A wire network of nine cells at flux 1/10 per square

· · 1 2
3 4 5 6
4 4 7 8
4 9 · ·

Equal digits mark the unit squares of one cell, and thin wires follow the cells' outlines. With f = 1/10 flux quanta per square, bound the lowest eigenvalue λ of (−i d/ds − a)², where a is the vector potential along a wire and junctions are Kirchhoff. In a superconductor, λ sets the Little–Parks shift of Tc.

Bounds are rounded outwards (lower ones down, upper ones up). Percentages come from the printed bounds.

From the picture's lower left corner, the junctions are at A(3, 4), B(1, 3), C(2, 3), D(3, 3), E(4, 3), F(0, 2), G(2, 2), H(3, 2), I(4, 2), J(2, 1), K(3, 1), L(1, 0). A ring of length P whose flux is δ from an integer costs at least (2πδ/P)². Share out each wire's kinetic energy among rings:

cells enclosed | wires | P | flux | level | share | share×level ≥
1 | AC AD CD | 4 | 1/10 | π²/400 | 1/6 | 0.0041
2 | AD AE DE | 4 | 1/10 | π²/400 | 1/6 | 0.0041
3 | BF BF′ | 4 | 1/10 | π²/400 | 1/2 | 0.0123
8 | HI HK IK | 4 | 1/10 | π²/400 | 1/6 | 0.0041
9 | JL JL′ | 4 | 1/10 | π²/400 | 1/2 | 0.0123
1, 2 | AC AE CD DE | 6 | 1/5 | π²/225 | 1/3 | 0.0146
2, 6 | AD AE DH EI HI | 6 | 1/5 | π²/225 | 1/6 | 0.0073
3, 4 | BC BF′ CG FL GJ JL′ | 10 | 1/2 | π²/100 | 1/6 | 0.0164
4, 9 | BC BF CG FL GJ JL | 10 | 1/2 | π²/100 | 1/6 | 0.0164
7, 8 | GH GJ HI IK JK | 6 | 1/5 | π²/225 | 1/3 | 0.0146
1, 2, 6 | AC AE CD DH EI HI | 8 | 3/10 | 9π²/1600 | 1/6 | 0.0092
1, 5, 6 | AC AD CG DE EI GH HI | 8 | 3/10 | 9π²/1600 | 1/6 | 0.0092
2, 6, 8 | AD AE DH EI HK IK | 8 | 3/10 | 9π²/1600 | 1/6 | 0.0092
3, 4, 9 | BC BF′ CG FL GJ JL | 10 | 3/5 | 4π²/625 | 1/6 | 0.0105
4, 5, 7 | BC BF CD DH FL HK JK JL′ | 12 | 3/5 | π²/225 | 1/3 | 0.0146
6, 7, 8 | DE DH EI GH GJ IK JK | 8 | 3/10 | 9π²/1600 | 1/6 | 0.0092
1, 5, 6, 8 | AC AD CG DE EI GH HK IK | 10 | 2/5 | 4π²/625 | 1/6 | 0.0105
3, 4, 7, 9 | BC BF′ CG FL GH HK JK JL | 12 | 7/10 | π²/400 | 1/6 | 0.0041

No wire's shares may exceed 1 in all, and each wire collects share×level from every ring through it. The phase θ is for later.

wire | cells beside it | ℓ | θ = 2πf∫x dy | share used | cost per probability
AC | 1 | 2 | −2π/5 | 1 | 0.0041 + 0.0146 + 0.0092 + 0.0092 + 0.0105 = 0.0476
AD | 1, 2 | 1 | −3π/5 | 1 | 0.0041 + 0.0041 + 0.0073 + 0.0092 + 0.0092 + 0.0105 = 0.0444
AE | 2 | 2 | −4π/5 | 1 | 0.0041 + 0.0146 + 0.0073 + 0.0092 + 0.0092 = 0.0444
BC | 4 | 1 | 0 | 1 | 0.0164 + 0.0164 + 0.0105 + 0.0146 + 0.0041 = 0.0620
BF | 3, 4 | 2 | −π/5 | 1 | 0.0123 + 0.0164 + 0.0146 = 0.0433
BF′ | 3 | 2 | 0 | 1 | 0.0123 + 0.0164 + 0.0105 + 0.0041 = 0.0433
CD | 1, 5 | 1 | 0 | 1 | 0.0041 + 0.0146 + 0.0092 + 0.0146 = 0.0425
CG | 4, 5 | 1 | −2π/5 | 1 | 0.0164 + 0.0164 + 0.0092 + 0.0105 + 0.0105 + 0.0041 = 0.0671
DE | 2, 6 | 1 | 0 | 1 | 0.0041 + 0.0146 + 0.0092 + 0.0092 + 0.0105 = 0.0476
DH | 5, 6 | 1 | −3π/5 | 1 | 0.0073 + 0.0092 + 0.0092 + 0.0146 + 0.0092 = 0.0495
EI | 6 | 1 | −4π/5 | 1 | 0.0073 + 0.0092 + 0.0092 + 0.0092 + 0.0092 + 0.0105 = 0.0546
FL | 4 | 3 | 0 | 1 | 0.0164 + 0.0164 + 0.0105 + 0.0146 + 0.0041 = 0.0620
GH | 5, 7 | 1 | 0 | 1 | 0.0146 + 0.0092 + 0.0092 + 0.0105 + 0.0041 = 0.0476
GJ | 4, 7 | 1 | −2π/5 | 1 | 0.0164 + 0.0164 + 0.0146 + 0.0105 + 0.0092 = 0.0671
HI | 6, 8 | 1 | 0 | 1 | 0.0041 + 0.0073 + 0.0146 + 0.0092 + 0.0092 = 0.0444
HK | 7, 8 | 1 | −3π/5 | 1 | 0.0041 + 0.0092 + 0.0146 + 0.0105 + 0.0041 = 0.0425
IK | 8 | 2 | −4π/5 | 1 | 0.0041 + 0.0146 + 0.0092 + 0.0092 + 0.0105 = 0.0476
JK | 7 | 1 | 0 | 1 | 0.0146 + 0.0146 + 0.0092 + 0.0041 = 0.0425
JL | 9 | 2 | −2π/5 | 1 | 0.0123 + 0.0164 + 0.0105 + 0.0041 = 0.0433
JL′ | 4, 9 | 2 | −π/5 | 1 | 0.0123 + 0.0164 + 0.0146 = 0.0433

The cheapest wire bounds the whole, so λ ≥ 0.0425, set by CD, HK and JK. From above, London's trial state has constant modulus. If its phase winds (0, 0, 0, 1, 0, 0, 0, 0, 0) times around the cells, its loop currents 2πj obey Kirchhoff's equations, with lengths as resistances and winding − flux as the source:

4j₁ − j₂ − j₅ = −1/10
−j₁ + 4j₂ − j₆ = −1/10
4j₃ − 2j₄ = −1/10
−2j₃ + 10j₄ − j₅ − j₇ − 2j₉ = 1 − 2/5
−j₁ − j₄ + 4j₅ − j₆ − j₇ = −1/10
−j₂ − j₅ + 4j₆ − j₈ = −1/10
−j₄ − j₅ + 4j₇ − j₈ = −1/10
−j₆ − j₇ + 4j₈ = −1/10
−2j₄ + 4j₉ = −1/10

Thus j ≈ (−0.050880, −0.053573, 0.000808, 0.051617, −0.049948, −0.063414, −0.037116, −0.050132, 0.000808), and Σj×(right side) ≈ 0.06131. Times 4π², over the total length 29, this gives λ ≤ 0.08347. The windings (0, 0, 0, 0, 0, 0, 0, 0, 0) give the next-lowest value, 0.1322.

Solving on each wire gives an exact count. The levels below k² number Σ⌊kℓ/π⌋ plus the negative pivots of the Hermitian matrix with diagonal Σ cot kℓ and off-diagonals −Σexp(iθ)/sin kℓ.

Here every kℓ is below π, so only the pivots count.

k | pivots, A to L | count
0.283 | 6.59, 6.59, 9.42, 9.71, 5.73, 1.59, 7.92, 9.26, 3.83, 7.62, 1.77, 0.0033 | 0
0.2831 | 6.58, 6.58, 9.41, 9.71, 5.73, 1.59, 7.91, 9.25, 3.83, 7.61, 1.77, −0.0022 | 1

The count gives 0.080089 ≤ λ ≤ 0.080146. The rings reach 53% of that upper bound, and London's exceeds it by 4.1%.

The three methods at this and other fields:

flux f | rings' bound, best shares | λ | London's bound | windings
1/12 | 0.0412 | 0.0749 to 0.0750 | 0.0828 | (0, 0, 0, 1, 0, 0, 0, 0, 0)
1/10 | 0.0442 | 0.080089 to 0.080146 | 0.0835 | (0, 0, 0, 1, 0, 0, 0, 0, 0)
1/6 | 0.0487 | 0.106 to 0.107 | 0.160 | (0, 0, 0, 1, 0, 0, 0, 0, 0)
1/4 | 0.0869 | 0.171 to 0.172 | 0.317 | (0, 0, 0, 1, 1, 0, 0, 0, 0)
1/3 | 0.0420 | 0.227 to 0.228 | 0.430 | (0, 0, 0, 2, 0, 1, 0, 0, 0)
5/12 | 0.0930 | 0.269 to 0.270 | 0.479 | (0, 1, 0, 2, 1, 0, 0, 1, 0)
1/2 | 0.0945 | 0.293 to 0.294 | 0.496 | (0, 1, 0, 2, 1, 0, 0, 1, 1)